Bound states of a waveguide junction with three leads

· ↑ · A ·
← B C D E
· F · G ·
← H · · ·

The lettered columns are 1, 2, 1 and 1 wide, and the rows, from the top, 2, 1, 2 and 1 high. Each arrow continues its row or column to infinity. With hard walls, bound the eigenvalues λₙ of −∇² below the continuum.

Bounds are rounded outwards (lower ones down, upper ones up). Gaps and binding energies come from the printed numbers.

The leads are 1 wide, so the continuum's edge is π² = 9.869604. Hersch's method gives each shared border its own number p, and adds p∫ψ² over that border to the energy on one side and −p∫ψ² on the other, which changes nothing in total. Each piece then separates into intervals with these Robin coefficients at their ends (∞ at walls), and λ₁ is at least the lowest piece's level. The table gives each interval's two coefficients and its ground state, with rounded constants and coordinates measured within the piece, and adds up the exact levels, each rounded down.

piece | x ends: ground state | y ends: ground state | level ≥
A | (∞, ∞): sin(πx) | (−2, ∞): sinh(2.00(2−y)) | 9.86 − 4.00 = 5.86
B | (1.99, 1.9): cos(1.70x − 0.86) | (2, 1.99): cos(1.72y − 0.86) | 2.90 + 2.95 = 5.85
C | (−1.9, −1.9): cosh(1.97x − 2.0) | (∞, ∞): sin(πy) | −3.90 + 9.86 = 5.96
D | (1.9, 2): cos(1.70x − 0.84) | (2, 2): cos(1.72y − 0.86) | 2.90 + 2.96 = 5.86
E | (−2, ∞): sinh(1.92(1−x)) | (∞, ∞): sin(πy) | −3.67 + 9.86 = 6.19
F | (∞, ∞): sin(πx) | (0.7, −2): cosh(2.00y + 0.37) | 9.86 − 4.01 = 5.85
G | (∞, ∞): sin(πx) | (∞, −2): sinh(2.00y) | 9.86 − 4.00 = 5.86
H | (1.99, ∞): sin(2.29(1−x)) | (∞, −0.7): sin(0.921y) | 5.22 + 0.84 = 6.06

The leads at B and H, with p = −1.99, have π² − 1.99² ≥ 5.90. So λ₁ ≥ 5.85.

Cutting off a lead 1.5 widths down with a Robin wall of coefficient κ leaves a tail that costs at least its threshold minus κ². So λₙ is at least the smaller of that and the cut region's n-th level, which finite elements bound by Lehmann–Goerisch. The same functions, with tails that decay at the rate κ, give upper bounds. Binding is the edge minus the upper bound.

n | κ | lower | upper | binding/edge | gap/binding
1 | 1.837 | 6.49277 | 6.49291 | 34.2% | 0.0041%
2 | 1.819 | 6.55884 | 6.55899 | 33.5% | 0.0045%
3 | 0.8237 | 9.19074 | 9.19091 | 6.88% | 0.025%

Neumann cuts at the arrows' tails leave level 4 at or above 10.87, so exactly three levels lie below the edge. The maps give the trial probabilities in percent (uncertified), with the sign of ψ, or ± where both signs matter.

n = 1, with 12% in the leads:
 ·  ·  2  ·
49  9 18  2
 6  ·  2  ·
<1  ·  ·  ·

n = 2, with 5% in the leads:
  ·   ·  +6   ·
−18  ±7 +50  +5
 −3   ·  +6   ·
 <1   ·   ·   ·

n = 3, with 29% in the leads:
  ·   ·  <1   ·
 <1  <1  <1  <1
+24   ·  <1   ·
+47   ·   ·   ·